Stability against breakup of charges (−3, −2, +2, +3) of masses (5, 3, 1.5, 1) in a plane

Four point charges move in a continuous plane, with H = Σ pᵢ²/2mᵢ + Σᵢ<ⱼ qᵢqⱼ/rᵢⱼ and ħ = 1. Particles 1 to 4 have charges −3, −2, +2, +3 and masses 5, 3, 1.5, 1. E is the bottom of the spectrum, at zero total momentum. Labels such as 13 name groups of particles. Is there a bound state, and by how much?

All bounds are rounded outwards (lower ones down, upper ones up), with T and the required −V rounded up. Percentages come from the printed numbers and, except the first trial function's, are rounded down.

By the HVZ theorem the continuum starts at the lowest breakup into two fragments. A trial energy proves binding only against lower bounds on those. A fragment with no attraction counts as 0, and a pair with attraction −g/r and ν = 1/mᵢ + 1/mⱼ has −2g²/ν. Triples are bounded below by a verified local energy (Barta) or by their pairs. Upper bounds come from Gaussians or from their own breakups. Rounded outwards:
13: g = 6, ν = 13/15, energy [−83.077, −83.076]
14: g = 9, ν = 1.2, energy −135
23: g = 4, ν = 1, energy −32
24: g = 6, ν = 4/3, energy −54
123: [−83.199, −83.076], not shown to be below its pair 13
124: [−137.099, −136.095], at least 0.81% below its pair 14
134: [−139.989, −139.161], at least 3.0% below its pair 14
234: [−54.089, −54.000], not shown to be below its pair 24

The breakups are:
fragments | their charges | energy
14 + 23 | 0, 0 | −167
134 + 2 | +2, −2 | [−139.989, −139.161]
13 + 24 | −1, +1 | [−137.077, −137.076]
124 + 3 | −2, +2 | [−137.099, −136.095]
123 + 4 | −3, +3 | [−83.199, −83.076]
234 + 1 | +3, −3 | [−54.089, −54.000]
12 + 34 | −5, +5 | 0
The lowest is 14 + 23.

A first trial function is exp(−Σ aᵢⱼrᵢⱼ²), with a₁₃ = 0.51, a₁₄ = 88, a₂₃ = 25, a₂₄ = 0.21 and the rest zero. Its kinetic energy is Σaν ≈ (0.51 × 13/15 + 88 × 1.2 + 25 × 1 + 0.21 × 4/3) ≈ 131.3. Each ⟨1/r⟩ is √(2π/Ω), where Ω is the pair's resistance in a network of conductances aᵢⱼ: Ω₁₂ = 1.410, Ω₁₃ = 1.393, Ω₁₄ = 0.01134, Ω₂₃ = 0.03976, Ω₂₄ = 1.414, Ω₃₄ = 1.398. The potential energy is 6 × 2.111 − 6 × 2.124 − 9 × 23.54 − 4 × 12.57 − 6 × 2.108 + 6 × 2.120 ≈ −262.1. The total, about −130.8, is 22% short of −167.000.

Sums of such Gaussians, with every aᵢⱼ locally optimized as a random search adds terms, under a growing cap on their widths, give in ball arithmetic the upper bounds U. Margins are relative, and rounded down.
Gaussians | U | margin below −167.000 | seconds
1 | −131.0 | −21.6% | 0.04
3 | −158.2 | −5.27% | 0.2
8 | −165.8 | −0.719% | 0.3
20 | −176.476 | 5.67% | 0.7
60 | −178.518 | 6.89% | 1.8
200 | −178.740 | 7.02% | 7.4

U first passes −167.000 with 20 Gaussians. The system is bound, by at least 11.7. A separate splitting of H into triples gives E ≥ −205.52, so the binding energy is at most 38.6.

In the last trial state (⟨1/r⟩ is rounded so as to raise the energy, and ⟨r⟩ is uncertified):
pairs | qᵢqⱼ | ⟨1/r⟩ | ⟨r⟩ | ⟨r⟩ of the pair alone
12 | +6 | 10.161 | 0.144 | –
13 | −6 | 18.198 | 0.121 | 0.0722
14 | −9 | 25.954 | 0.0809 | 0.0667
23 | −4 | 14.417 | 0.130 | 0.125
24 | −6 | 13.698 | 0.139 | 0.111
34 | +6 | 10.702 | 0.151 | –
Its potential energy is thus V ≤ −357.45, and its kinetic energy is found to be T ≤ 133.74/m₁ + 44.950/m₂ + 58.518/m₃ + 97.999/m₄. For other masses the same state, best dilated, gives E ≤ −V²/(4T). That proves binding if it's below each breakup whose fragments don't have opposite charges, since a 1/r tail binds any that do. For example:
change | T | E ≤ | those breakups ≥ | verdict
m₁ × 0.8 | 185.43 | −172.26 | −161.60 (14 + 23) | bound
m₁ × 1.25 | 173.40 | −184.21 | −171.66 (14 + 23) | bound
m₂ × 0.8 | 182.49 | −175.03 | −164.54 (14 + 23) | bound
m₂ × 1.25 | 175.75 | −181.75 | −169.29 (14 + 23) | bound
m₃ × 0.8 | 188.50 | −169.45 | −162.43 (14 + 23) | bound
m₃ × 1.25 | 170.94 | −186.86 | −171.93 (14 + 23) | bound
m₄ × 0.8 | 203.25 | −157.15 | −143.73 (14 + 23) | bound
m₄ × 1.25 | 159.15 | −200.70 | −194.00 (14 + 23) | bound
At the original masses it's enough that −V ≥ 345.56 > √(4 × 178.75 × 167.000). The repulsions add up to at most 125.2 and can only raise thresholds, so they could all be 9.4% stronger.